Exact dimer ground states of a spin-½ chain with two dimers per cell

Each cell n ∈ ℤ has spins aₙ, bₙ, cₙ and dₙ of length ½ (ħ = 1), in that order. With Tₙ = aₙ + bₙ and Uₙ = cₙ + dₙ,

H = D + λV, D = Σₙ [0.5 Tₙ² + 0.5 Uₙ²], V = Σₙ [cₙ·Tₙ₊₁ + cₙ·Tₙ + aₙ·Uₙ + cₙ₊₁·Uₙ].

Singlets on these dimers have energy 0. Bracket the range −λ₋ ≤ λ ≤ λ₊ in which no state is lower.

Bounds are rounded outwards (lower ones down, upper ones up), but values after ≈ are rounded to the nearest. Percentages come from the printed bounds.

If C is a spin, or a sum of spins, outside a dimer of total spin T, and has length at most ℓ, then −r T²/2 ≤ C·T ≤ ℓ T²/2, with r = 1 for ℓ = ½ and ℓ + 1 otherwise, the triplet being the worst case. H ≥ 0 as long as each dimer's term in D pays for its terms in λV.

For λ > 0, the terms of V, grouped by dimer, obey (cₙ₋₁ + cₙ)·Tₙ ≥ −2 Tₙ²/2 and (aₙ + cₙ₊₁)·Uₙ ≥ −2 Uₙ²/2, so λ₊ ≥ 1/2. H is also the sum of the translates of

0.375 T₂² + 0.125 T₃² + 0.175 U₁² + 0.325 U₂² + λ[0.45 c₁·T₂ + 0.55 c₂·T₃ + 0.85 c₂·T₂ + 0.15 c₃·T₃ + a₂·U₂ + 0.85 c₂·U₁ + 0.15 c₃·U₂],

which on c₁…c₃ first turns negative at |λ| = 0.6188 for total spin ½, 0.6642 for 3/2, 0.7722 for 5/2 and 1.1451 for 7/2 (and no sooner for any other), so λ₊ ≥ 0.618.

Any state with ⟨λV⟩ < 0 wins once |λ| > ⟨D⟩/|⟨V⟩|. Trial states that gained little or nothing are left out. As a product state that repeats every two cells, couple a₁ with c₁ to a singlet, so that ⟨a₁·c₁⟩ = −3/4; couple d₁ + b₃ (spin 1) with c₂ to total spin ½, pointing up, so that, for example, ⟨d₁·c₂⟩ = −1/2, ⟨dᶻ₁⟩ = 1/3 and ⟨cᶻ₂⟩ = −1/6; likewise b₂ + d₂ with a₂, pointing up. Per cell this has ⟨D⟩ = 11/9 and ⟨V⟩ = −3/2, so λ₊ ≤ 22/27 ≈ 0.8148. The best state of a finite run, with singlets elsewhere, gives λ₊ ≤ 0.7827 on a₁…d₂ (total spin 0), 0.7296 on c₁…d₃ (1) and 0.7106 on a₁…d₃ (0). Matrix-product states of bond dimension χ give λ₊ ≤ 0.8880/1.2868 ≤ 0.6901 (χ = 8), 0.62438/0.92070 ≤ 0.6782 (χ = 16) and 0.62803/0.92787 ≤ 0.6769 (χ = 32). The shares printed above for c₁…c₃ are rounded, so its optimized bound below is higher. Sharing each term among its copies in a cluster, equally or optimally, gives these lower bounds on λ₊:

best cluster tried of each length | equal shares | optimized | short of 0.6769 by | time
c₁…d₂ | 0.573 | 0.592 | 13% | 0.03 s
b₁…d₂ | 0.573 | 0.592 | 13% | 0.03 s
c₁…b₃ | 0.470 | 0.617 | 8.8% | 0.05 s
c₁…c₃ | 0.4499 | 0.619 | 8.6% | 0.09 s
c₁…d₃ | 0.571 | 0.637 | 5.9% | 0.2 s
b₁…d₃ | 0.571 | 0.637 | 5.9% | 0.7 s
c₁…b₄ | 0.512 | 0.642 | 5.2% | 3 s

So 0.642 ≤ λ₊ ≤ 0.6769. The lower bound comes from the row c₁…b₄, and the upper from the state with χ = 32, by separate certificates that are not printed.

For λ < 0, the terms of −V, grouped by dimer, obey −(cₙ₋₁ + cₙ)·Tₙ ≥ −Tₙ²/2 and −(aₙ + cₙ₊₁)·Uₙ ≥ −Uₙ²/2, so λ₋ ≥ 1.

As a product state that repeats every cell, point a₁, b₁, c₁, d₁ up. Per cell this has ⟨D⟩ = 2 and ⟨V⟩ = 2, so λ₋ ≤ 1. So λ₋ = 1 exactly.